Weighted Anderson clusters for the spin-½ Heisenberg comb

Each cell n ∈ ℤ has spins aₙ and bₙ of length ½ (ħ = 1), and

H = Σₙ [aₙ·aₙ₊₁ + aₙ·bₙ].

Bound the ground-state energy per cell, e, by sharing each coupling among its copies in a finite cluster, equally and then optimally.

Gaps and percentage ranges come from the printed, rounded bounds, and the ranges are rounded outwards (lower ends down, upper ends up).

If the translates of K add up to H, then e is at least K's lowest level. All bounds are verified and rounded outwards. On the consecutive sites a₁, b₁, a₂, equal shares give

K = a₁·a₂ + a₁·b₁.

For total spin ½, with a₁ + b₁ of length 0 or 1, the matrix is [[−3/4, −√3/4], [−√3/4, −1/4]]. The sectors of K begin at −1 for total spin ½ (2 multiplets) and 0.5 for 3/2 (1). So e ≥ −1.

On the consecutive sites a₁, b₁, a₂, b₂, a₃ (written a₁…a₃), equal shares give

K = (1/2) (a₁·a₂ + a₂·a₃ + a₁·b₁ + a₂·b₂).

The sectors of K begin at −0.9273 for total spin ½ (5 multiplets), −0.543 for 3/2 (4) and 0.5 for 5/2 (1). The lowest is a root of 16λ³ + 16λ² − 1. So e ≥ −0.928.

The lowest multiplet has ⟨a₁·a₂⟩ = −0.22 and ⟨a₂·a₃⟩ = −0.47; ⟨a₁·b₁⟩ = −0.69 and ⟨a₂·b₂⟩ = −0.47. To first order, moving part of a positive coupling to a copy with a higher mean raises the level. Optimizing and rounding gives

K = 0.5 a₁·a₂ + 0.5 a₂·a₃ + 0.1 a₁·b₁ + 0.9 a₂·b₂.

The sectors of K begin at −0.8844 for total spin ½, −0.807 for 3/2 and 0.5 for 5/2. So e ≥ −0.885. This cluster's −0.884 in the table below uses the shares before rounding.

Matrix-product states of bond dimension χ give e ≤ −0.809 (χ = 2), −0.8552 (χ = 4) and −0.8594 (χ = 8 to 48). For 13 of the 23 clusters tried, picked by their results, the table has the lower bound with equal shares, that level's total spin, and the bound with optimized shares. A gap is the distance to −0.8594 as a fraction of |e| ≈ 0.8594.

cluster | spins | states | equal shares | total spin | gap | optimized | gap | time
a₁b₁a₂ | 3 | 8 | −1 | ½ | 16% | −1 | 16% | 0.01 s
a₁…b₂ | 4 | 16 | −1 | 0 | 16% | −1 | 16% | 0.01 s
a₁…a₃ | 5 | 32 | −0.928 | ½ | 8.0% | −0.884 | 2.9% | 0.02 s
a₁…b₃ | 6 | 64 | −0.921 | 0 | 7.2% | −0.884 | 2.9% | 0.02 s
a₁…a₄ | 7 | 128 | −0.906 | ½ | 5.4% | −0.872 | 1.5% | 0.04 s
a₁…b₄ | 8 | 256 | −0.900 | 0 | 4.7% | −0.872 | 1.5% | 0.1 s
a₁…a₅ | 9 | 512 | −0.894 | ½ | 4.0% | −0.8645 | 0.59% | 0.1 s
a₁…b₅ | 10 | 1024 | −0.890 | 0 | 3.6% | −0.8645 | 0.59% | 0.3 s
a₁…a₆ | 11 | 2048 | −0.887 | ½ | 3.2% | −0.8626 | 0.37% | 0.5 s
a₁…b₆ | 12 | 4096 | −0.884 | 0 | 2.9% | −0.8626 | 0.37% | 0.9 s
a₁…a₇ | 13 | 8192 | −0.883 | ½ | 2.7% | −0.8615 | 0.24% | 2 s
b₁…b₇ | 13 | 8192 | −0.884 | ½ | 2.9% | −0.8626 | 0.37% | 2 s
a₁…b₇ | 14 | 16384 | −0.880 | 0 | 2.4% | −0.8615 | 0.24% | 3 s

So −0.8615 ≤ e ≤ −0.8594. The lower bound comes from the row a₁…a₇, by a separate certificate that is not printed. Optimized, a₁…a₄ already beats the −0.880 of 14 spins with equal shares. The cluster b₁…b₇, which cuts a₁·a₂, a₁·b₁ on the left and a₇·a₈ on the right, leaves an optimized gap of 0.0032, which is 1.5 times the 0.0021 of a₁…a₇, which cuts a₀·a₁ on the left and a₇·a₈, a₇·b₇ on the right. On a₁…a₆ optimizing gains 0.0244. With the rest kept equal, reweighting aₙ·aₙ₊₁ alone recovers 52% of the unrounded gain; aₙ·bₙ alone, 66% (separate gains need not add up).

On a₁…a₇, the rounded shares below, listed from left to right, prove e ≥ −0.8618. This cluster's −0.8615 in the table above uses the shares before rounding. At the optimum, some state of the lowest level gives all copies of a term one mean. The means are uncertified.

term | copies' means at equal shares | new shares | common mean at the optimum | trial state
aₙ·aₙ₊₁ | −0.24, −0.22, −0.22, −0.23, −0.21, −0.47 | 0.07, 0.18, 0.25, 0.25, 0.19, 0.06 | −0.230 | −0.222
aₙ·bₙ | −0.69, −0.63, −0.64, −0.64, −0.64, −0.47 | 0, 0.14, 0.23, 0.27, 0.23, 0.13 | −0.631 | −0.637

The classical energy is −0.5, so fluctuations deepen it by 71.8 to 72.3%. Linear spin-wave theory gives −0.7786, above [−0.8615, −0.8594].

With coupling J on aₙ·bₙ, the cluster a₁…a₃ has these rounded best shares. The upper bounds use χ ≤ 16.

J | equal-share bound | shares of aₙ·aₙ₊₁ | aₙ·bₙ | e ≥ | e ≤
0.25 | −0.576 | 0.5, 0.5 | 0, 0.25 | −0.542 | −0.488
0.5 | −0.673 | 0.5, 0.5 | 0, 0.5 | −0.625 | −0.579
1.5 | −1.242 | 0.5, 0.5 | 0.25, 1.25 | −1.210 | −1.196
2 | −1.585 | 0.5, 0.5 | 0.25, 1.75 | −1.5596 | −1.5521